Replacing the long-range repulsion in 2-pyrone by a short-range lower bound

The molecule is C₅H₄O₂, with the SMILES O=C1C=CC=CO1. Its seven heavy atoms, numbered in that order, have one π orbital each, and the seven bonds are 1–2–…–7 and 2–7. The Hamiltonian is H = −t Σ hᵢⱼ + Σ εᵢnᵢ + U Σ nᵢ↑nᵢ↓ + Σ Vᵢⱼ(nᵢ − zᵢ)(nⱼ − zⱼ), where hᵢⱼ = Σσ (c†ᵢσ cⱼσ + h.c.) hops along a bond. Here t = 2.4 eV and U = 11.26 eV. The site energy εᵢ is −4 eV on oxygen 1, −12 eV on oxygen 7, and 0 elsewhere. The core charge zᵢ is 2 on atom 7, and 1 elsewhere. The geometry is idealized as flat, with bonds of 1.4 Å, regular rings and radial bonds from the rings. The last sum has each pair of atoms once. At r Å apart, Vᵢⱼ is Ohno's form U/√(1 + (Ur/14.4)²) rounded to 0.01 eV, which at the shortest distances gives 7.59 eV at 1.40 Å, 5.25 eV at 2.425 Å and 4.68 eV at 2.80 Å.

E₀ is the lowest energy of this finite Pariser–Parr–Pople model with eight π electrons. How much of the repulsion can a short-range model keep, while staying below it as an operator?

Bounds are rounded outwards (lower ones down, upper ones up), and the uniform repulsion W is rounded down. Errors come from the printed numbers.

Up to one-body terms the repulsion is ½Σᵢⱼ Vᵢⱼnᵢnⱼ, with Vᵢᵢ = U. Its rows are:
atom 1: 11.26, 7.59, 5.25, 3.67, 3.28, 3.67, 5.25
atom 2: 7.59, 11.26, 7.59, 5.25, 4.68, 5.25, 7.59
atom 3: 5.25, 7.59, 11.26, 7.59, 5.25, 4.68, 5.25
atom 4: 3.67, 5.25, 7.59, 11.26, 7.59, 5.25, 4.68
atom 5: 3.28, 4.68, 5.25, 7.59, 11.26, 7.59, 5.25
atom 6: 3.67, 5.25, 4.68, 5.25, 7.59, 11.26, 7.59
atom 7: 5.25, 7.59, 5.25, 4.68, 5.25, 7.59, 11.26

Put xᵢ = nᵢ − ρᵢ, with ρ = (1.59, 0.76, 1, 0.95, 1.04, 1.01, 1.65) rounded from the density of H's numerical ground state and adjusted so that Σxᵢ = 0; all eigenvalues below are on such neutral vectors. If V − W is positive semidefinite on them, dropping ½x·(V − W)x can only lower the energy. This is Onsager's argument, and it leaves the repulsion W and a one-body potential. The simpler model's ground state, tried in the full H, also gives an upper bound. A uniform on-site W can be as large as V's least eigenvalue, 1.843 eV, whose charge pattern is (0.12, −0.52, 0.40, −0.37, 0.35, −0.37, 0.40). With W = 1.84 eV, the dropped term's mean in H's numerical ground state is spread over V's eigenvectors as follows.

eigenvalue v | ⟨x²⟩ along it | ½(v − 1.84)⟨x²⟩
1.843 | 0.7500 | 0.001
2.764 | 0.5948 | 0.275
3.100 | 0.4938 | 0.311
5.253 | 0.3536 | 0.603
8.920 | 0.1920 | 0.680
11.455 | 0.1436 | 0.690

A small semidefinite program then chooses, for each of two ranges, a W that is positive semidefinite on neutral vectors and makes that mean nearly least, and V − W ⪰ 0 is checked exactly after rounding. The table has each entry where some W isn't 0.

atom or pair | V | W on-site | W up to one bond
1 | 11.26 | 6.42 | 5.07
2 | 11.26 | 0.62 | 1.11
3 | 11.26 | 3.00 | 5.88
4 | 11.26 | 1.09 | 6.11
5 | 11.26 | 2.56 | 2.09
6 | 11.26 | 1.48 | 5.73
7 | 11.26 | 2.48 | 5.96
1–2 | 7.59 | 0 | −0.55
2–3 | 7.59 | 0 | 0.58
2–7 | 7.59 | 0 | 0.56
3–4 | 7.59 | 0 | 2.87
4–5 | 7.59 | 0 | 0.92
5–6 | 7.59 | 0 | 0.69
6–7 | 7.59 | 0 | 2.80

Each interacting model's energy is certified by Cholesky factorization in every spin sector, in about 0.4 s. The best determinant found gives −31.063 eV, which is 0.744 eV above the last row's upper bound. Errors are measured from that bound, as shares of this correlation energy.

W | largest eigenvalue of V − W | dropped term's mean in H's state | Σ⟨nᵢ↑nᵢ↓⟩ in the simpler model | E₀ ≥ | E₀ ≤ | lower bound's error
none (Hartree) | 11.46 | 4.886 | 2.38 | −37.542 | −30.698 | 771%
uniform on-site | 9.62 | 2.560 | 2.27 | −34.717 | −31.362 | 391%
on-site | 8.79 | 1.964 | 2.29 | −34.098 | −31.380 | 308%
up to one bond | 7.95 | 0.666 | 2.22 | −32.570 | −31.675 | 103%
all of V | 0.00 | 0.000 | 2.19 | −31.808 | −31.807 | –

Cutting V off in the fluctuations x, while keeping the one-body potential, isn't safe. Taking U alone or U and the bonds' Vᵢⱼ as W leaves least eigenvalues of −9.42 and −10.10 eV in V − W, and gives energies of about −24.810 and −35.769 eV, the first of which is above E₀.